A trapped atom with Weyl spin–orbit coupling

A spin-½ particle in three continuum dimensions has H = ½p² + ½r² + 1.5σ·p, with Pauli matrices σ and ħ = m = 1. Enclose E, the lowest level of total angular momentum J = 5/2.

Bounds, including intermediate ones, are rounded outwards (lower ones down, upper ones up). Relative gaps and percentages come from the printed numbers.

The oscillator states (n, ℓ) in this sector have ℓ = 2 or 3, and energy 2n + ℓ + 3/2. The term in σ·p joins (n, 2) to (n, 3), with the squared element 2.25(n + 7/2), and (n, 3) to (n + 1, 2), with 2.25(n + 1). The sector is a chain with energies aᵢ and bonds bᵢ from i to i + 1:
i | n, ℓ | aᵢ | bᵢ²
0 | 0, 2 | 3.5 | 7.875
1 | 0, 3 | 4.5 | 2.25
2 | 1, 2 | 5.5 | 81/8
3 | 1, 3 | 6.5 | 4.5
4 | 2, 2 | 7.5 | 99/8
5 | 2, 3 | 8.5 | 6.75
6 | 3, 2 | 9.5 | 14.625
7 | 3, 3 | 10.5 | 9
8 | 4, 2 | 11.5 | 16.875
9 | 4, 3 | 12.5 | 11.25
10 | 5, 2 | 13.5 | 19.125
11 | 5, 3 | 14.5 | 13.5

Since H = ½(p + 1.5σ)² + ½r² − 3.375, the diamagnetic inequality gives H ≥ 1.5 − 3.375 = −1.875.

Cutting the chain gives upper bounds. For lower bounds, Cauchy–Schwarz trades each bond b of the tail for shifts −w and −b²/w of its two sites. If the tail then stays above ε, there are at most as many levels below ε as negative pivots dᵢ = aᵢ − ε − bᵢ²/dᵢ₊₁.

Keep 5 sites, with w alternating between 1.9 and 1.2 from b₄ on. Site 5 becomes 8.5 − 1.2 − (99/8)/1.9 ≥ 0.786, and site 6 becomes 9.5 − 1.9 − 6.75/1.2 ≥ 1.975. Every two sites these rise by 0.82 and 0.13. At ε = 0.764:
  d₄ = 6.736 − 1.9 ≈ 4.836
  d₃ = 5.736 − 4.5/4.836 ≈ 4.805
  d₂ = 4.736 − (81/8)/4.805 ≈ 2.629
  d₁ = 3.736 − 2.25/2.629 ≈ 2.8802
  d₀ = 2.736 − 7.875/2.8802 ≈ 0.0018
With no negative pivots, E ≥ 0.764. The plain cut at ε = 0.779 has
  d₄ = 6.721
  d₃ = 5.721 − 4.5/6.721 ≈ 5.0515
  d₂ = 4.721 − (81/8)/5.0515 ≈ 2.7166
  d₁ = 3.721 − 2.25/2.7166 ≈ 2.8928
  d₀ = 2.721 − 7.875/2.8928 ≈ −0.0013
With one negative pivot, E ≤ 0.779.

Keep 10 sites, with w alternating between 1.2 and 1.6 from b₉ on. Site 10 becomes 13.5 − 1.6 − 11.25/1.2 ≥ 2.5250000, and site 11 becomes 14.5 − 1.2 − 19.125/1.6 ≥ 1.3468750. Every two sites these rise by 0.13 and 0.59. At ε = 0.7655265:
  d₉ = 11.7344735 − 1.2 ≈ 10.53
  d₈ = 10.7344735 − 16.875/10.53 ≈ 9.13
  d₇ = 9.7344735 − 9/9.13 ≈ 8.749
  d₆ = 8.7344735 − 14.625/8.749 ≈ 7.06285
  d₅ = 7.7344735 − 6.75/7.06285 ≈ 6.778769
  d₄ = 6.7344735 − (99/8)/6.778769 ≈ 4.9089208
  d₃ = 5.7344735 − 4.5/4.9089208 ≈ 4.81777507
  d₂ = 4.7344735 − (81/8)/4.81777507 ≈ 2.63288099
  d₁ = 3.7344735 − 2.25/2.63288099 ≈ 2.879896324
  d₀ = 2.7344735 − 7.875/2.879896324 ≈ 0.000000063
With no negative pivots, E ≥ 0.7655265. The plain cut at ε = 0.7655278 has
  d₉ = 11.7344722
  d₈ = 10.7344722 − 16.875/11.7345 ≈ 9.2964
  d₇ = 9.7344722 − 9/9.2964 ≈ 8.766356
  d₆ = 8.7344722 − 14.625/8.766356 ≈ 7.066162
  d₅ = 7.7344722 − 6.75/7.066162 ≈ 6.7792153
  d₄ = 6.7344722 − (99/8)/6.7792153 ≈ 4.9090397
  d₃ = 5.7344722 − 4.5/4.9090397 ≈ 4.81779597
  d₂ = 4.7344722 − (81/8)/4.81779597 ≈ 2.632888807
  d₁ = 3.7344722 − 2.25/2.632888807 ≈ 2.879897562
  d₀ = 2.7344722 − 7.875/2.879897562 ≈ −0.000000062
With one negative pivot, E ≤ 0.7655278.

In exact arithmetic, with gaps relative to the oscillator energy 1:
sites | first w | lower | upper | relative gap | seconds
1 | 2.9 | 0.5 | 3.6 | 3.1 | 0.03
2 | 1.2 | 0.59 | 1.15 | 0.56 | 0.03
3 | 2.3 | 0.73 | 0.94 | 0.21 | 0.03
4 | 1.2 | 0.748 | 0.806 | 0.058 | 0.03
5 | 1.9 | 0.764 | 0.779 | 0.015 | 0.03
6 | 1.2 | 0.7648 | 0.7678 | 0.0030 | 0.03
8 | 1.2 | 0.765510 | 0.765589 | 7.9e-5 | 0.04
10 | 1.2 | 0.7655265 | 0.7655278 | 1.3e-6 | 0.04
12 | 1.2 | 0.765526753 | 0.765526767 | 1.4e-8 | 0.03

The eigenstate's weights on sites 0 to 9 are about 0.4123, 0.3915, 0.1271, 0.0554, 0.0104, 0.0028, 3.8e-4, 7.2e-5, 7.7e-6 and 1.1e-6 (uncertified). Second-order perturbation theory from site 0 gives 3.5 − 7.875/1 ≈ −4.375, which is below the best lower bound by 514% of 1.

The lowest level at four values of J:
J | without σ·p | lower | upper
1/2 | 1.5 | −0.31786 | −0.31785
3/2 | 2.5 | 0.18053 | 0.18054
5/2 | 3.5 | 0.76552 | 0.76553
7/2 | 4.5 | 1.40324 | 1.40325
Of these, J = 1/2 is the lowest.